29 particles with the Coulomb repulsion 1/r in a periodic 2D cell

29 identical classical particles lie in a periodic cell of area 29, which is a 60° rhombus. They and their images interact by v(r) = 1/r, in a uniform neutralizing background. Enclose e₀, the least value of the energy per particle e.

Bounds, including those on the frustration, are rounded outwards (lower ones down, upper ones up) after allowing for numerical error, which can move even a round value. Gaps come from the printed bounds.

The edges are 5.787, 5.787, and the wave exp(2πik·x) with indices (n₁ n₂) has k² = q/25.115, where q = n₁² + n₂² − n₁n₂. Take Ewald's split v = s + w with s = erfc(√π r)/r, and let a hat denote the Fourier transform. Then e = b + ½ Σ s(r) + ½ Σ m ŵ(k). The first sum is over a particle's partners and images, averaged over particles, and the second over k ≠ 0, with m = |Σ exp(2πik·x)|²/841. The constant is b = [−ŝ(0) − w(0)]/2 = −2. Both sums are nonnegative, so e₀ ≥ −2.0001.

A Bravais lattice fits if its reciprocal basis has integer indices with determinant ±29. The best found are:
basis | q | first three r (partners) | ½ Σ s | ½ Σ m ŵ | e, at most
(1 5) (6 1) | 21, 31 | 0.914 (2), 1.111 (2), 1.308 (2) | 0.02963 | 0.02963 | −1.94074
(3 −2) (4 7) | 19, 37 | 0.87 (2), 1.214 (2), 1.246 (2) | 0.03701 | 0.03701 | −1.9259
(1 4) (8 3) | 13, 49 | 0.719 (2), 1.397 (2), 1.439 (2) | 0.100 | 0.100 | −1.800
(1 3) (10 1) | 7, 91 | 0.528 (2), 1.056 (2), 1.584 (2) | 0.360 | 0.360 | −1.280
The best of 304 numerical descents is lower by 0.01522. A particle's nearest partners average 0.21 at 0.93, 0.41 at 0.97–0.98, 0.41 at 1.01–1.02, 2.07 at 1.03–1.07, 0.41 at 1.09 and 1.45 at 1.10–1.13, and its verified energy gives e₀ ≤ −1.95596.

Following Delsarte and Yudin, move a function g(x) = Σ g_k cos(2πk·x)/29 from the first sum to the second. Both stay nonnegative if g lies below s summed over images and g_k ≥ −ŵ(k), and the bound rises by [g₀ − g(0)]/2. Linear programs find g, and Taylor bounds on boxes prove the inequality. Gaps are relative to the 0.0440 between b and the upper bound. Unused waves have g_k = 0, so their ½ Σ m ŵ is dropped, which is listed for the best trial on the same scale. The relaxed (dual) optimum can give an unused wave an impossible m ≤ −0.002, and the first with k² < 5.5 is named.
q up to | waves | lower bound | gap | dropped | violated | seconds
7 | 30 | −1.9956 | 90% | 49% | m(3 3) = −0.41 | 0.1
16 | 60 | −1.9829 | 61% | 48% | m(5 3) = −0.20 | 0.1
28 | 108 | −1.9742 | 41% | 3.4% | m(7 4) = −0.012 | 0.1
52 | 198 | −1.96047 | 10% | under 0.1% | m(8 7) = −0.15 | 0.09
84 | 312 | −1.96006 | 9.3% | under 0.1% | m(11 6) = −0.056 | 0.2
124 | 450 | −1.96004 | 9.3% | under 0.1% | m(13 7) = −0.030 | 0.2
So −1.96004 ≤ e₀ ≤ −1.95596.

Some waves of the best certificate, with m averaged over those related by symmetry (uncertified; 0 means zero within the solvers' tolerance):
indices | number | q | k | ŵ | ŵ + g_k | m, relaxed | m, trial
(1 1) | 6 | 1 | 0.200 | 3.09 | 3.13 | 0 | 2×10⁻⁶
(2 1) | 6 | 3 | 0.346 | 1.12 | 1.14 | 0 | 3×10⁻⁵
(2 2) | 6 | 4 | 0.399 | 0.795 | 0.807 | 0 | 1×10⁻⁵
(3 2) | 12 | 7 | 0.528 | 0.352 | 0.346 | 0 | 0.00030
(3 3) | 6 | 9 | 0.599 | 0.223 | 0.208 | 0 | 3×10⁻⁵
(4 2) | 6 | 12 | 0.691 | 0.120 | 0.101 | 0 | 9×10⁻⁵
(4 3) | 12 | 13 | 0.719 | 0.0991 | 0.0784 | 0 | 0.00050
(4 4) | 6 | 16 | 0.798 | 0.0569 | 0.0348 | 0 | 6×10⁻⁵
(5 3) | 12 | 19 | 0.870 | 0.0336 | 0.0163 | 0 | 0.0011
(5 4) | 12 | 21 | 0.914 | 0.0239 | 0.00695 | 0 | 0.0068
(5 5) | 6 | 25 | 0.998 | 0.0124 | 0.00034 | 0 | 0.034
(6 3) | 6 | 27 | 1.037 | 0.00902 | 0 | 0.012 | 0.024
(6 4) | 12 | 28 | 1.056 | 0.00770 | 0 | 0.31 | 0.36
(6 5) | 12 | 31 | 1.111 | 0.00482 | 0 | 0.18 | 0.026
(6 6) | 6 | 36 | 1.197 | 0.00225 | 0.0011 | 0 | 0.011
(7 4) | 12 | 37 | 1.214 | 0.00193 | 0 | 0.0020 | 0.029
(7 5) | 12 | 39 | 1.246 | 0.00143 | 0.00092 | 0 | 0.027
(7 6) | 12 | 43 | 1.308 | 0.000794 | 0.0024 | 0 | 0.015
Over all waves, and from unrounded values, the trial's ½ Σ (ŵ + g_k) m is 51% of the gap, with 15% from (3 2), and its pairs' s − g is the rest.

The infinite triangular crystal has e = −1.960516. This cell provably frustrates it, by between 0.00047 and 0.0046 per particle.